Consistent marginals for a spin-½ chain of period two with XZX, YXY, ZX and X terms

Each cell n ∈ ℤ has two spins ½, with Pauli matrices (Xₙ, Yₙ, Zₙ) and (X′ₙ, Y′ₙ, Z′ₙ), and

H = Σₙ [−X′ₙZₙ₊₁X′ₙ₊₁ − YₙX′ₙYₙ₊₁ − 0.25 Z′ₙXₙ₊₁ + 0.5 X′ₙ].

Bound the ground-state energy per cell, e, by requiring a cluster's density matrix to look translation invariant.

Gaps and percentages come from the printed, rounded numbers, unless stated otherwise.

On the consecutive sites 1′, 2, 2′, 3 (written 1′…3), sharing each term equally among its copies gives

K = −X′₁Z₂X′₂ − Y₂X′₂Y₃ − (1/8) (Z′₁X₂ + Z′₂X₃) + (1/4) (X′₁ + X′₂),

whose translates add up to H. The lowest of the 16 levels of K is −1.94841. So e ≥ −1.9485 (bounds are verified and rounded outwards). Averaged over translations, the true state has the same reduced density matrix (marginal) on sites 1′, 2 and on 2′, 3, and minimizing ⟨K⟩ under that condition raises the bound to −1.9305. To see what matters, each row below requires one more operator to have the same mean on all its copies in the cluster. Each was picked for its gain and simplicity, from up to 13 tried at that step.

operator | copies' means in the previous optimal density matrix | e ≥ | part of the full gain so far
Y′ₙYₙ₊₁ | −0.32, 0.00 | −1.9400 | 47%
Z′ₙXₙ₊₁ | 0.11, 0.30 | −1.9305 | 100%

The multipliers of these conditions add terms that cancel between translates. Rounded, they give the certificate

K′ = −X′₁Z₂X′₂ − Y₂X′₂Y₃ − 0.2 Z′₁X₂ − 0.05 Z′₂X₃ + 0.25 X′₁ + 0.25 X′₂ − 0.1 Y′₁Y₂ + 0.1 Y′₂Y₃.

The lowest of the 16 levels of K′ is −1.931602. So e ≥ −1.9317. The last row's −1.9305 uses the multipliers before rounding, in a separate certificate.

On sites 1…3, equal shares give −1.9466, and equal marginals on 1, 1′, 2 and on 2, 2′, 3 give −1.8535.

operator | copies' means in the previous optimal density matrix | e ≥ | part of the full gain so far | lost if only this row is dropped (from unrounded values)
ZₙX′ₙ | 0.00, −0.67 | −1.8784 | 73% | 0.2%
X′ₙZₙ₊₁ | −0.63, 0.00 | −1.8722 | 80% | 12%
XₙZ′ₙZₙ₊₁ | 0.002, 0.19 | −1.8660 | 87% | 11%
XₙZ′ₙ | 0.19, 0.04 | −1.8611 | 92% | 7%
YₙYₙ₊₁ | −0.671, −0.632 | −1.8584 | 95% | 4%
ZₙX′ₙZₙ₊₁ | −0.617, −0.644 | −1.8576 | 96% | 2%
Y′ₙYₙ₊₁ | −0.19, −0.09 | −1.8566 | 97% | 1%

Rounded, the multipliers of these conditions give

K″ = −X′₁Z₂X′₂ − 0.5 Y₁X′₁Y₂ − 0.5 Y₂X′₂Y₃ − 0.125 Z′₁X₂ − 0.125 Z′₂X₃ + 0.25 X′₁ + 0.25 X′₂ + 0.02 Z₁X′₁ − 0.02 Z₂X′₂ − 0.28 X′₁Z₂ + 0.28 X′₂Z₃ − 0.12 X₁Z′₁Z₂ + 0.12 X₂Z′₂Z₃ + 0.1 X₁Z′₁ − 0.1 X₂Z′₂ − 0.2 Y₁Y₂ + 0.2 Y₂Y₃ + 0.08 Z₁X′₁Z₂ − 0.08 Z₂X′₂Z₃ − 0.02 Y′₁Y₂ + 0.02 Y′₂Y₃.

The lowest of the 32 levels of K″ is −1.8595. So e ≥ −1.8595. The last row's −1.8566 uses the multipliers before rounding, and the full −1.8535 uses all the conditions, in separate certificates.

Matrix-product states of bond dimension χ give e ≤ −1.780 (χ = 2), −1.795 (χ = 4), −1.796 (χ = 8) and −1.797 (χ = 16 to 32). The best product state found has −1.7500, so the correlation energy is about 0.0470. The table's three lower bounds impose no condition, equal means for the terms of H, and equal marginals. The gap from the third to −1.797 is given relative to the correlation energy.

best cluster tried of each length | states | no condition | terms of H | marginals | gap | time
1′…3 | 16 | −1.9485 | −1.9485 | −1.9305 | 284% | 0.02 s
1…3 | 32 | −1.9466 | −1.944 | −1.8535 | 120% | 0.03 s
1…3′ | 64 | −1.927 | −1.870 | −1.853 | 119% | 0.05 s
1…4 | 128 | −1.889 | −1.8591 | −1.828 | 66% | 0.4 s
1…4′ | 256 | −1.888 | −1.836 | −1.828 | 66% | 3 s

Hence −1.828 ≤ e ≤ −1.797. The lower bound comes from the marginals on sites 1…4′, by a separate certificate that is not printed. On sites 1…4′, operators outside H close 21% of the gap left at −1.836.

uncertified mean | optimum on 4 spins | on 8 | trial state
X′ₙZₙ₊₁X′ₙ₊₁ | 0.701 | 0.647 | 0.631
YₙX′ₙYₙ₊₁ | 0.701 | 0.647 | 0.630
Z′ₙXₙ₊₁ | 0.130 | 0.165 | 0.188
X′ₙ | −0.992 | −0.985 | −0.977
Y′ₙYₙ₊₁ | −0.092 | −0.119 | −0.136

The optimum has entropy under 0.01 bits on sites 1′…3 but 0.60 on 1′, 2, a drop that no translation-invariant state can have. On 1…4′ the drop is 0.73 bits.

With coefficient g on O = X′ₙ, equal marginals within sites 1…4 and freshly optimized trial states with χ ≤ 16 give:

g | e ≥ | e ≤ | product state | gap | ⟨O⟩ at the optimum | in the trial state
0.25 | −1.583 | −1.555 | −1.500 | 51% | −0.974 | −0.951
0.5 | −1.828 | −1.797 | −1.7500 | 66% | −0.985 | −0.977
0.75 | −2.075 | −2.042 | −2.000 | 79% | −0.989 | −0.986
1 | −2.322 | −2.289 | −2.250 | 85% | −0.992 | −0.990
1.5 | −2.819 | −2.785 | −2.750 | 97% | −0.995 | −0.994